Five protons and eight neutrons in the 0g9/2 shell with pairing and a quadrupole force: bounds on the lowest I = 23/2, T = 3/2 level

Five protons and eight neutrons occupy one j = 9/2 orbit, a finite basis of 20 states, as in the simplest model of ⁹³Rh on a ⁸⁰Zr core. In MeV,
H = −3 n₀ − 0.88 n₁ − 0.65 n₂ − 0.35 n₃ − 0.02 n₄ + 0.29 n₅ + 0.48 n₆ + 0.48 n₇ + 0.18 n₈ − 0.55 n₉,
where n_J counts the pairs of angular momentum J = 0, …, 9 (isospin 1 for even J, 0 for odd). The pair energies are those of a quadrupole–quadrupole attraction, rounded, with a further 2 MeV of attraction for J = 0. Bound E, the lowest of the 31 levels with total spin I = 23/2 and isospin T = 3/2.

Bounds are rounded outwards (lower ones down, upper ones up), and the certificate's collected terms down. Gaps and percentages come from the printed numbers.

⟨H⟩ depends only on the mean n_J ≥ 0, so minimizing it under any conditions that every state obeys bounds E from below. There are 13·12/2 = 78 pairs, so E ≥ 78·(−3) = −234. Written as a sum over pairs, T² fixes Y = n₀ + n₂ + n₄ + n₆ + n₈ at T(T + 1)/2 + 3·13·11/8 = 111/2. Likewise I² fixes X = 2 n₁ + 6 n₂ + 12 n₃ + 20 n₄ + 30 n₅ + 42 n₆ + 56 n₇ + 72 n₈ + 90 n₉ at I(I + 1) + 13·11·j(j + 1) = 575/4 + 14157/4 = 3683. These sum rules give −105.65, at n₀ ≈ 32.47, n₈ = 829/36 and n₉ = 45/2.

The square of the rank-k multipole operator (k = 2, …, 9) can't be negative. Recoupled into pairs, it is G_k = 13 + 2 Σ R_k(J) n_J ≥ 0, with R_k(J) = −10(−1)^J{9/2 9/2 J; 9/2 9/2 k} (a 6j symbol). The isovector one (k ≥ 1) is G′_k = 39 + 2 (Σ_(J even) − 3 Σ_(J odd)) R_k(J) n_J ≥ 0. The seven holes form pairs too. In a channel of w = 2J + 1 (singlet) or 3(2J + 1) (triplet) states, reordering the operators counts h_J = n_J + w(1 − 2·13/20) ≥ 0 of them, so n₀ ≥ 9/10, n₁ ≥ 9/10, n₂ ≥ 9/2, n₃ ≥ 21/10, n₄ ≥ 81/10, n₅ ≥ 33/10, n₆ ≥ 117/10, n₇ ≥ 9/2, n₈ ≥ 153/10 and n₉ ≥ 57/10. The SO(5) quasi-spin Casimir gives n₀ = [(13 − v)(13 − v)/4 + t(t + 1) − 15/4]/10 at seniority v and reduced isospin t. State counting allows (v, t) = (3, 1/2), (5, 3/2), (5, 1/2) and (7, 3/2), with n₀ = 11/5, 8/5, 13/10 and 9/10, so n₀ ≤ 11/5.

Of these 28 inequalities the minimum violates 17. Each step imposes the violated one that raises the bound most. Only the closest runners-up are named, and bounds come from the unrounded minima.
1. Imposing n₀ ≤ 11/5 gives E ≥ −36.80, at n₀ = 11/5, n₂ ≈ 33.02, n₈ ≈ 20.28 and n₉ = 45/2. In its place, G₅ (which was −61) would give −53.71, G₃ (which was −61) would give −54.78 and G′₉ (which was −26) would give −60.03.
2. Imposing n₆ ≥ 117/10 gives E ≥ −28.87, at n₀ = 11/5, n₂ ≈ 27.71, n₆ = 117/10, n₈ = 917/66 and n₉ = 45/2. In its place, G₉ (which was −27) would give −29.90, n₇ ≥ 9/2 would give −30.24 and G′₁ (which was −115) would give −30.49.
3. Imposing n₇ ≥ 9/2 gives E ≥ −22.31, at n₀ = 11/5, n₂ ≈ 25.39, n₆ = 117/10, n₇ = 9/2, n₈ = 535/33 and n₉ = 18. In its place, G′₁ (which was −115) would give −22.57.
4. Imposing n₅ ≥ 33/10 gives E ≥ −17.05, at n₀ = 11/5, n₂ ≈ 22.39, n₅ = 33/10, n₆ = 117/10, n₇ = 9/2, n₈ = 634/33 and n₉ = 147/10. In its place, G′₁ (which was −91) would give −17.36.
5. G₆ = 13 + (858 n₀ + 130 n₁ − 416 n₂ − 160 n₃ + 328 n₄ + 104 n₅ − 365 n₆ + 247 n₇ − 75 n₈ + 9 n₉)/429 is −13.9 there. Imposing G₆ ≥ 0 gives E ≥ −13.01, at n₀ = 11/5, n₂ ≈ 15.38, n₄ ≈ 8.89, n₅ = 33/10, n₆ = 117/10, n₇ = 9/2, n₈ ≈ 17.33 and n₉ = 147/10. In its place, G₉ (which was −16) would give −13.08.
6. Imposing n₃ ≥ 21/10 gives E ≥ −10.87, at n₀ = 11/5, n₂ ≈ 13.48, n₃ = 21/10, n₄ ≈ 8.16, n₅ = 33/10, n₆ = 117/10, n₇ = 9/2, n₈ ≈ 19.96 and n₉ = 63/5. In its place, G′₁ (which was −59) would give −11.41.
7. G₉ = 13 − (92378 n₀ − 75582 n₁ + 50388 n₂ − 27132 n₃ + 11628 n₄ − 3876 n₅ + 969 n₆ − 171 n₇ + 19 n₈ − n₉)/46189 is −6.9 there. Imposing G₉ ≥ 0 gives E ≥ −9.83, at n₀ = 11/5, n₁ ≈ 2.68, n₂ ≈ 11.71, n₃ = 21/10, n₄ ≈ 5.87, n₅ = 33/10, n₆ = 117/10, n₇ = 9/2, n₈ ≈ 24.02 and n₉ ≈ 9.92. In its place, G′₁ (which was −32) would give −9.99.
8. G₃ = 13 − (6006 n₀ + 4550 n₁ + 2093 n₂ − 555 n₃ − 2429 n₄ − 2709 n₅ − 1120 n₆ + 1568 n₇ + 2940 n₈ − 1764 n₉)/3003 is −11.2 there. Imposing G₃ ≥ 0 gives E ≥ −8.19, at n₀ = 11/5, n₁ ≈ 1.61, n₂ ≈ 8.85, n₃ = 21/10, n₄ ≈ 11.31, n₅ = 33/10, n₆ = 117/10, n₇ = 9/2, n₈ ≈ 21.44 and n₉ ≈ 10.99. In its place, n₄ ≥ 81/10 would give −9.16.
9. G′₁ = 39 − (198 n₀ − 570 n₁ + 174 n₂ − 450 n₃ + 118 n₄ − 234 n₅ + 30 n₆ + 78 n₇ − 90 n₈ + 486 n₉)/99 is −9.4 there. Imposing G′₁ ≥ 0 gives E ≥ −7.20, at n₀ = 11/5, n₁ ≈ 2.269, n₂ ≈ 7.141, n₃ = 21/10, n₄ ≈ 12.362, n₅ = 33/10, n₆ = 117/10, n₇ = 9/2, n₈ ≈ 22.096 and n₉ ≈ 10.331.
Now all 28 hold, and G₆ and G₉ are no longer tight. For a certificate, subtract the conditions with rounded multipliers, collect terms, and give all 78 pairs the lowest coefficient:
H ≥ H − 1.8893 (11/5 − n₀) − 0.32246 h₆ − 1.2437 h₇ − 0.55812 h₅ − 0.068893 h₃ − 0.28994 G₃ − 0.10514 G′₁ − 0.74465 (Y − 111/2) − 0.0095668 (X − 3683)
≥ 75.8923 − 1.0652 n₀ − 1.0652 n₁ − 1.0652 n₂ − 1.0652 n₃ − 1.0652 n₄ − 1.0652 n₅ − 1.0652 n₆ − 1.0653 n₇ − 1.0652 n₈ − 1.0652 n₉
≥ 75.8923 − 78·1.0653 ≥ −7.21. The unrounded certificate, which isn't printed, proves the stronger −7.20.
Leaving out one group at a time, the linear program falls to −9.70 without seniority, to −9.52 without the hole pairs, to −9.13 without the odd-rank G_k and to −8.19 without the G′_k, and can spare the even-rank G_k.

Trial states in this sector bound E from above. One of greatest G₂, with n_J ≈ 1.65, 1.45, 6.86, 2.81, 10.88, 3.87, 14.50, 5.50, 21.62, 8.87, gives E ≤ −2.13. The best I = 23/2, T = 3/2 vector in 135 determinants (70 ms), with n_J ≈ 1.96, 1.35, 6.46, 2.85, 10.83, 3.91, 14.67, 5.68, 21.59, 8.72, gives E ≤ −2.47. The best vector's excess of 4.74 MeV over −7.21 comes from the certificate's terms (multiplier times value in the unrounded state), led by 1.2437·1.18 for h₇ (31%), 0.32246·2.97 for h₆ (20%), 0.10514·8.64 for G′₁ (19%), 0.28994·1.85 for G₃ (11%) and 1.8893·0.244 for (11/5 − n₀) (10%).

For O of the form a†a†a† (T1) or a†a†a (T2), the three-body terms of O†O + OO† ≥ 0 cancel, which leaves 49 matrix conditions on the n_J, of size ≤ 10. Step 9 violates 14, above all T2 at rank 3/2 and isospin 1/2. That one implies −34 n₀ − 42 n₁ − 14 n₂ + 24 n₃ + 20 n₄ + 33 n₅ + 66 n₆ − n₇ − 61 n₈ + 31 n₉ ≥ 0, where step 9 has −123, and this cut alone gives −6.65. With all 49, a minimum (uncertified) has n_J ≈ 2.20, 1.47, 6.74, 2.89, 11.27, 3.53, 13.64, 5.08, 21.65, 9.53.
conditions | E ≥ | gap | time
sum rules | −105.65 | 2646% | <1 ms
linear program | −7.20 | 121% | 5 ms
+ T1 | −7.20 | 121% | 40 ms
+ T2 | −4.85 | 61% | 0.1 s
Gaps to the upper bound are shares of the 3.90 MeV of binding below 1.43, the mean energy of all T = 3/2 states. So −4.85 ≤ E ≤ −2.47 MeV, with the lower bound from the T2 row, whose own certificate isn't printed.

Nearby spins have these numbers of levels, two lower bounds and upper bound.
I | levels | linear program | + T1, T2 | E ≤
15/2 | 51 | −8.53 | −6.59 | −3.39
17/2 | 49 | −8.37 | −6.32 | −3.63
19/2 | 43 | −7.62 | −5.55 | −2.26
21/2 | 38 | −7.98 | −5.64 | −3.28
23/2 | 31 | −7.20 | −4.85 | −2.47
25/2 | 26 | −6.96 | −4.44 | −2.00
27/2 | 19 | −5.57 | −3.00 | −0.52
29/2 | 15 | −5.29 | −2.57 | −0.42
A further trial vector, of unrestricted spin, puts the lowest T = 3/2 level at or below −5.91. Run on all 21 possible spins, listed or not, the linear program leaves I ≤ 25/2 for it, the least bound among the rest being −5.57 at I = 27/2. Adding T1 and T2 leaves I ≤ 17/2, the least bound among the rest being −5.64 at I = 21/2.